Completing the square for H₇⁶⁺ as a capped trigonal antiprism

Nuclei 1–3 (charge 1) are at height z = 0.6, 0.9 from the z axis, at azimuths 0°, 120° and 240°; nuclei 4–6 (charge 1) are at height z = −0.6, 0.9 from the z axis, at azimuths 60°, 180° and 300°; nucleus 7 (charge 1) is at (0,0,2.4). They are held fixed. An electron in ℝ³, at distances r₁, …, r₇ from them, has H = −½Δ − 1/r₁ − … − 1/r₇ in atomic units. We bound its ground energy E from below by an inequality that holds point by point.

Bounds are rounded outwards (lower ones down, upper ones up). Gaps, and the percentages of them closed, come from the printed numbers.

For any real vector field F, ‖∇ψ + Fψ‖² ≥ 0 shows that E is at least the infimum of W = V + ½div F − ½|F|², V being H's potential. With unit vectors uᵢ pointing away from the nuclei, div uᵢ = 2/rᵢ. So F = u₁ + u₂ + u₃ + u₄ + u₅ + u₆ + u₇ cancels V exactly, but reaches |F| = 7 far away and proves only E ≥ −24.5.

The point group C₃v makes the sites within {1–3} and {4–6} equivalent. The distances are
site | to 1 | to 2 | to 3 | to 4 | to 5 | to 6 | to 7
1 | 0 | 1.56 | 1.56 | 1.5 | 2.16 | 1.5 | 2.01
4 | 1.5 | 1.5 | 2.16 | 0 | 1.56 | 1.56 | 3.13
7 | 2.01 | 2.01 | 2.01 | 3.13 | 3.13 | 3.13 | 0

Keep those cusps but let F = Σ fᵢuᵢ weaken with tᵢ = rᵢ/(rᵢ + 1.5). Then V + ½div F = Σ [(fᵢ − Zᵢ)/rᵢ + ½uᵢ·∇fᵢ], Zᵢ being the charges. Tuning the coefficients, and then searching among round ones nearby, gives
f₁ = 1 − 2.3t₁ − 1.9t₁² + 1.5t₁(t₂+t₃) + 1.1t₁(t₄+t₆) − 0.4t₁t₅ + 1.2t₁t₇,
f₄ = 1 − 1.7t₄ − 3.3t₄² + 0.7t₄(t₁+t₂) − 0.6t₄t₃ + t₄(t₅+t₆) + 0.3t₄t₇,
f₇ = 1 − 2t₇ − 1.4t₇² − 0.7t₇(t₁+t₂+t₃) + 0.6t₇(t₄+t₅+t₆),
and the others by symmetry. Far away every t is 1, so Σ fᵢ = 3×2.8 + 3×(−0.9) + (−2.7) = 3 and W = −4.5. At some nearer points, in floating point, with W from the two rounded columns before it:
point | all tᵢ | all fᵢ | V + ½div F | ½F² | W
centroid | 0.38 0.38 0.38 0.46 0.46 0.46 0.58 | 0.87 0.87 0.87 0.15 0.15 0.15 −0.61 | −4.750 | 0.025 | −4.775
midway 1–4 | 0.33 0.47 0.54 0.33 0.54 0.47 0.63 | 1.00 0.83 0.79 0.55 −0.06 0.12 −0.89 | −4.116 | 0.453 | −4.569
midway 1–2 | 0.34 0.34 0.47 0.46 0.53 0.53 0.55 | 0.94 0.94 0.75 0.17 −0.02 −0.02 −0.48 | −4.347 | 0.328 | −4.675
midway 4–5 | 0.53 0.46 0.53 0.34 0.34 0.47 0.67 | 0.86 0.90 0.86 0.51 0.51 0.09 −1.21 | −4.118 | 0.511 | −4.629
midway 1–7 | 0.40 0.50 0.50 0.60 0.62 0.60 0.40 | 0.99 0.85 0.85 −0.20 −0.24 −0.20 0.02 | −3.617 | 0.972 | −4.589
At a nucleus W stays finite, but can depend on the direction of approach: −4.15 ± 0.42 at 1, −4.15 ± 0.36 at 4 and −4.70 ± 0.07 at 7. The lowest value that a search finds is −4.793, at the distances 1.0, 1.0, 1.0, 1.1, 1.1, 1.1, 2.3 from the nuclei. Points prove nothing between them, so interval arithmetic covers space, up to symmetry, with about 60000 boxes, and proves W ≥ −4.8 in all of them and beyond. Hence E ≥ −4.8.

W is concave in the coefficients, so tuning them is a convex problem. The proved floors below come from unrounded coefficients, tuned with a penalty on their size and a margin far away to spare boxes; the last column is the optimum without those, on sample points and uncertified. If ten million boxes give no proof, the penalty is raised, and the table counts only the last try. Gaps are measured from the top of −4.6103 ≤ E ≤ −4.6078, which 14 Sturmian shells give in 1.6 s.
terms in fᵢ | coefficients | E ≥ | gap/(−E) | boxes | time | optimum
tᵢ | 3 | −6.55 | 42% | 2000 | 0.3 s | −6.50
up to tᵢ² | 6 | −6.26 | 36% | 40000 | 0.3 s | −6.21
up to tᵢ⁴ | 12 | −5.04 | 9.4% | 40000 | 0.4 s | −5.01
up to tᵢ², tᵢtⱼ | 16 | −4.73 | 2.7% | 400000 | 2.9 s | −4.72
up to tᵢ³, tᵢtⱼ | 19 | −4.68 | 1.6% | 2000000 | 10 s | −4.679
up to tᵢ⁴, tᵢtⱼ, tᵢ²tⱼ, tᵢtⱼ² | 42 | −4.628 | 0.44% | 5000000 | 28 s | −4.622

From the optimum −6.21, two more powers of tᵢ close 75% of the gap, and the products tᵢtⱼ instead close 93%. Leaving out one product and its symmetric partners lowers the optimum −4.72 to −4.78 for t₁t₄ (1.5 apart), −4.76 for t₁t₅ (2.16 apart) and −4.75 for t₁t₂ (1.56 apart), but widens the fourth row's optimal gap by under a fifth for t₁t₇ (2.01 apart), t₄t₅ (1.56 apart) or t₄t₇ (3.13 apart).